Josephson array at offset charge 2/5 on the strained honeycomb lattice: moment bootstrap

On the infinite strained honeycomb lattice (zigzag chains, joined by vertical bonds), each site has a phase θ and an integer charge n = −i∂/∂θ. A site has 2 zigzag bonds and 1 vertical bond. With ν = n − 2/5 and θ_ij = θ_i − θ_j,
H = ½ Σ ν_i² − 0.05 Σ_zigzag cos θ_ij − 0.1 Σ_vertical cos θ_ij.
Bound the ground-state energy per site, e.

Bounds and proved ranges are rounded outwards (lower ends down, upper ends up). Gaps come from the rounded bounds.

A first lower bound is an uncertainty relation. Let C + iS = 0.05 Σ_zigzag exp i(θ − θ_j) + 0.1 exp i(θ − θ_vertical) around a site, so that C² + S² ≤ 0.04. For A = ν − i(0.9)S, A†A ≥ 0 reads ν² ≥ 0.9C − 0.81S². A site's energy is at least ½ν² − ½C ≥ 0.405C² − 0.05C − 0.0162, so e ≥ −0.018. Using instead ν² ≥ 0.16 and C ≤ 0.2 gives −0.02.

Trial states give the upper bounds 0.07967 from a mean-field product with ⟨n⟩ = 0.05 and |⟨exp iθ⟩| = 0.25; 0.07716 from a product of clusters of 4 sites. A pair gas starts from n = 0 everywhere, with energy 0.08. Exciting a bond to the normalized first-order correction to its two sites costs Δ = 1, with matrix element τ = 0.03536 and 0.05√2 on zigzag and vertical bonds. Let ψ be the square root of a distribution that excites disjoint bonds with weight y² each, y = 0.035 and 0.07. As ψ ≥ 0 and no off-diagonal element of H is positive, other hops can be dropped, and a bond that is excited with probability w adds at most w(Δ − 2τ/y). The monomer–dimer recursion gives w ≥ 0.001208 and 0.004852. With 1 and 1/2 bonds per site that adds at most −0.00370, so e ≤ 0.07630.

The bootstrap works with the moments of a large periodic lattice's ground state, which stays a ground state when averaged over the space group, complex conjugation and the global phase. Let 1 be a neighbour of site 0 across a zigzag bond and 2 be a neighbour across a vertical bond, with a prime for another such neighbour, and average over the choices. Products are Weyl-ordered. Then
e = ½⟨ν²⟩ − 0.05⟨cos(θ₀ − θ₁)⟩ − 0.05⟨cos(θ₀ − θ₂)⟩.
Minimizing this under constraints that the ground state obeys gives a lower bound. For any operators O, the matrix ⟨O†O′⟩ is positive (positivity), and ⟨[H, O]⟩ = 0 (stationarity). As no O can lower the energy, the matrix G(O, O′) = ½⟨O†[H, O′] + O′†[H, O]⟩ is positive too (stability). For example,
⟨[H, ν₀ exp i(θ₀ − θ₁)]⟩ = −0.025 − 0.025⟨cos(θ₁ − θ₁′)⟩ − 0.05⟨cos(θ₁ − θ₂)⟩ − ⟨ν₀ν₁ cos(θ₀ − θ₁)⟩ + ⟨ν₀² cos(θ₀ − θ₁)⟩ + 0.025⟨cos(2θ₀ − 2θ₁)⟩ + 0.025⟨cos(2θ₀ − θ₁ − θ₁′)⟩ + 0.05⟨cos(2θ₀ − θ₁ − θ₂)⟩ = 0
⟨[H, ν₀ exp i(θ₀ − θ₂)]⟩ = −0.05 − 0.05⟨cos(θ₁ − θ₂)⟩ − ⟨ν₀ν₂ cos(θ₀ − θ₂)⟩ + ⟨ν₀² cos(θ₀ − θ₂)⟩ + 0.05⟨cos(2θ₀ − 2θ₂)⟩ + 0.05⟨cos(2θ₀ − θ₁ − θ₂)⟩ = 0
G(exp(iθ), exp(iθ)) = 1/2 + ⟨ν⟩
G(exp(−iθ), exp(−iθ)) = 1/2 − ⟨ν⟩
G(exp i(θ₀ − θ₁), exp i(θ₀ − θ₁)) = 1

The first rung is positivity for the operators 1, ν₀, and ν_j and exp ±iθ_0j for the 3 neighbours j of site 0. Later rungs add stationarity and stability, which grow with the moments in use, and these groups of operators (not counting any that the first rung has):
phases (19 operators): exp iθ within three steps
far (51 operators): ν and exp iθ_ij on bonds with an end within two steps
two-step (18 operators): exp iθ_ik for two-step paths ijk that contain site 0
doubles (24 operators): exp 2iθ_ij on bonds at site 0, and exp ±i(θ_ji + θ_jk) for paths ijk that contain site 0
kicks (40 operators): exp iθ_i times 1, ν_i, ν_j or exp iθ_ij, and adjoints, on the same bonds
currents (12 operators): ν_i exp ±iθ_ij there
integers: ⟨O†N(N − 1)O′⟩ is positive for phase factors O, as N = n₀ or n₀ + n_j is a whole number
Each dual certificate is checked in interval arithmetic. Its residual is controlled by a priori bounds from ⟨ν²⟩ ≤ 0.37, which holds because e is at most the energy of n = 0.

Each row keeps the earlier constraints. Where there was a choice, the first column shows the gap that each candidate would leave, and the best was taken. Gaps to 0.07630 are relative to the best trial state's gain over the state n = 0, which is 0.08 − 0.07630 = 0.00370.
gap if added | added | moments | largest matrix | e ≥ | gap | seconds (other candidates excluded)
– | first rung | 19 | 11 | −0.01267 | 2405% | 0.008
phases 2405%, far 2362%, two-step 2293%, doubles 2254%, kicks 2187%, currents 2189%, integers 571%, stationarity 2405%, stability 2405% | integers | 82 | 11 | 0.05518 | 571% | 0.01
phases 551%, far 517%, two-step 424%, doubles 496%, kicks 155%, currents 124%, stationarity 509%, stability 571% | currents | 89 | 23 | 0.07170 | 124% | 0.02
phases 113%, far 117%, two-step 103%, doubles 114%, kicks 113%, stationarity 76%, stability 124% | stationarity | 89 | 23 | 0.07349 | 76% | 0.02
phases 72%, far 72%, two-step 69%, doubles 62%, kicks 64%, stability 76% | doubles | 220 | 47 | 0.07401 | 62% | 0.06
phases 57%, far 58%, two-step 51%, kicks 57%, stability 62% | two-step | 417 | 65 | 0.07441 | 51% | 0.2
phases 51%, far 48%, kicks 51%, stability 51% | far | 886 | 116 | 0.07451 | 48% | 2
phases 48%, kicks 48%, stability 48% | phases | 899 | 116 | 0.07451 | 48% | 2
kicks 48%, stability 48% | kicks | 930 | 116 | 0.07451 | 48% | 1
– | stability | 1047 | 116 | 0.07451 | 48% | 1
The last rung has 83 stationarity equations. Its gap is 2167% without integers, 91% without stationarity, 72% without currents, 57% without doubles, 54% without two-step, 51% without far and still 48% without any one of kicks, phases or stability.

Some optimal moments of the first and last rungs follow. They are uncertified, and quantities at an optimum use their unrounded values. Extremizing a moment on the last rung, with the energy held below the best trial state's, proves a range for it. A dash marks a first-rung moment that isn't in e.
moment | first rung | last rung | proved range
⟨ν⟩ | – | −0.25 | −0.41 to −0.12
⟨ν²⟩ | 0.023 | 0.197 | 0.166 to 0.222
⟨cos(θ₀ − θ₁)⟩ | 0.23 | 0.23 | 0.04 to 0.34
⟨cos(θ₀ − θ₂)⟩ | 0.25 | 0.25 | 0.09 to 0.37
⟨ν₀ν₁⟩ | – | 0.05 | −0.05 to 0.16
⟨cos(2θ₀ − 2θ₁)⟩ | – | 0.001 | −0.039 to 0.045
The bounds leave open whether the mean charge ⟨n⟩ = ⟨ν⟩ + 2/5 is exactly 0. In all, 0.07451 ≤ e ≤ 0.07630.

With integers, currents, stationarity, doubles and two-step added, at other Josephson couplings:
factor | e ≥ | trial state's e | ⟨ν⟩
1/4 | 0.0797647 | 0.0797659 | −0.40001 to −0.39997
1/2 | 0.079047 | 0.079066 | −0.4001 to −0.3988
2 | 0.036 | 0.052 | −0.35 to 0.16
4 | −0.064 | −0.032 | −0.32 to 0.26